A parabolic quantum dot with Dresselhaus coupling in a magnetic field

An electron in the continuum plane has H = ½π² + 4.5r² + 1.25(σ_xπ_x − σ_yπ_y) − 0.1σ_z, with π = p + 1.25(−y, x) for a field B = 2.5, Pauli matrices σ and ħ = m = e = 1. Enclose E, the lowest level with J = L_z − σ_z/2 = −5/2.

Bounds, including intermediate ones, are rounded outwards (lower ones down, upper ones up). Relative gaps and percentages come from the printed numbers.

The Fock–Darwin frequencies are Ω = √(9 + 1.5625) = 3.25 and Ω ± B/2 = 4.5 and 2. With n₊ and n₋ circular quanta, L_z = n₊ − n₋ and the energy is 3.25 + 4.5n₊ + 2n₋ − 0.1σ_z. The coupling raises n₊ while turning ↓ to ↑, with the squared element (1.25·4.5)²(n₊ + 1)/3.25 = (2025/208)(n₊ + 1), and raises n₋ while turning ↑ to ↓, with (25/13)(n₋ + 1). The sector is a chain with energies aᵢ and bonds bᵢ from i to i + 1:
i | n₊, n₋, spin | aᵢ | bᵢ²
0 | 0, 2, ↑ | 7.15 | 75/13
1 | 0, 3, ↓ | 9.35 | 2025/208
2 | 1, 3, ↑ | 13.65 | 100/13
3 | 1, 4, ↓ | 15.85 | 2025/104
4 | 2, 4, ↑ | 20.15 | 125/13
5 | 2, 5, ↓ | 22.35 | 6075/208
6 | 3, 5, ↑ | 26.65 | 150/13
7 | 3, 6, ↓ | 28.85 | 2025/52

Read as a gauge field, the coupling costs 1.5625, and the diamagnetic inequality gives H ≥ 3 − 1.5625 − 0.1 = 1.3375. Completing a square on each mode instead leaves 3.25 + 0.1 − 225/104 for ↓ and 3.25 − 0.1 − 25/26 for ↑, so H ≥ 617/520.

Cutting the chain gives upper bounds. For lower bounds, Cauchy–Schwarz trades each bond b of the tail for shifts −w and −b²/w of its two sites. If the tail then stays above ε, there are at most as many levels below ε as negative pivots dᵢ = aᵢ − ε − bᵢ²/dᵢ₊₁.

Keep 3 sites, with w alternating between 0.84 and 1.5 from b₂ on. Site 3 becomes 15.85 − 1.5 − (100/13)/0.84 ≥ 5.192, and site 4 becomes 20.15 − 0.84 − (2025/104)/1.5 ≥ 6.329. Every two sites these rise by 4.2 and 0.0096. At ε = 5.166:
  d₂ = 8.484 − 0.84 ≈ 7.644
  d₁ = 4.184 − (2025/208)/7.644 ≈ 2.9104
  d₀ = 1.984 − (75/13)/2.9104 ≈ 0.0017
With no negative pivots, E ≥ 5.166. The plain cut at ε = 5.215 has
  d₂ = 8.435
  d₁ = 4.135 − (2025/208)/8.435 ≈ 2.98081
  d₀ = 1.935 − (75/13)/2.98081 ≈ −0.00046
With one negative pivot, E ≤ 5.215.

Keep 6 sites, with w alternating between 1.5 and 0.53 from b₅ on. Site 6 becomes 26.65 − 0.53 − (6075/208)/1.5 ≥ 6.648846, and site 7 becomes 28.85 − 1.5 − (150/13)/0.53 ≥ 5.579317. Every two sites these rise by 0.0096 and 2.9. At ε = 5.167912:
  d₅ = 17.182088 − 1.5 ≈ 15.68209
  d₄ = 14.982088 − (125/13)/15.68209 ≈ 14.368944
  d₃ = 10.682088 − (2025/104)/14.368944 ≈ 9.327002
  d₂ = 8.482088 − (100/13)/9.327002 ≈ 7.6573527
  d₁ = 4.182088 − (2025/208)/7.6573527 ≈ 2.91068556
  d₀ = 1.982088 − (75/13)/2.91068556 ≈ 0.0000014
With no negative pivots, E ≥ 5.167912. The plain cut at ε = 5.167941 has
  d₅ = 17.182059
  d₄ = 14.982059 − (125/13)/17.18206 ≈ 14.422441
  d₃ = 10.682059 − (2025/104)/14.422441 ≈ 9.3319995
  d₂ = 8.482059 − (100/13)/9.3319995 ≈ 7.65776538
  d₁ = 4.182059 − (2025/208)/7.65776538 ≈ 2.91072507
  d₀ = 1.982059 − (75/13)/2.91072507 ≈ −0.00000067
With one negative pivot, E ≤ 5.167941.

In exact arithmetic, with gaps relative to the oscillator energy 3.25:
sites | first w | lower | upper | relative gap | seconds
1 | 2.1 | 5.0 | 7.2 | 0.68 | 0.03
2 | 1.5 | 5.07 | 5.61 | 0.17 | 0.04
3 | 0.84 | 5.166 | 5.215 | 0.015 | 0.04
4 | 1.5 | 5.1670 | 5.1744 | 0.0023 | 0.04
5 | 0.62 | 5.16790 | 5.16822 | 9.8e-5 | 0.04
6 | 1.5 | 5.167912 | 5.167941 | 8.9e-6 | 0.04
8 | 1.5 | 5.167914953 | 5.167914998 | 1.4e-8 | 0.04

The eigenstate's weights on sites 0 to 5 are about 0.5540, 0.3773, 0.0626, 0.0055, 5.2e-4 and 2.0e-5 (uncertified). They give ⟨σ_z⟩ ≈ 0.234. Second-order perturbation theory from site 0 gives 7.15 − (75/13)/2.2 ≈ 4.528, which is below the best lower bound by 20% of 3.25.

The lowest level at six values of J:
J | without the coupling | lower | upper
3/2 | 7.85 | 5.01437 | 5.01438
1/2 | 3.35 | 1.64592 | 1.64593
−1/2 | 3.15 | 2.11510 | 2.11511
−3/2 | 5.15 | 3.58300 | 3.58301
−5/2 | 7.15 | 5.16791 | 5.16792
−7/2 | 9.15 | 6.81481 | 6.81482
Of these, J = 1/2 is the lowest. Any other J has n₊ ≥ 2 or n₋ ≥ 4, so its quanta carry at least 8. Completing squares with a share 0.5 of that energy absorbs the coupling, and leaves at least 3.25 + 0.5·8 + min(0.1 − (225/104)/0.5, −0.1 − (25/26)/0.5) ≥ 3.023, so J = 1/2 is the ground state.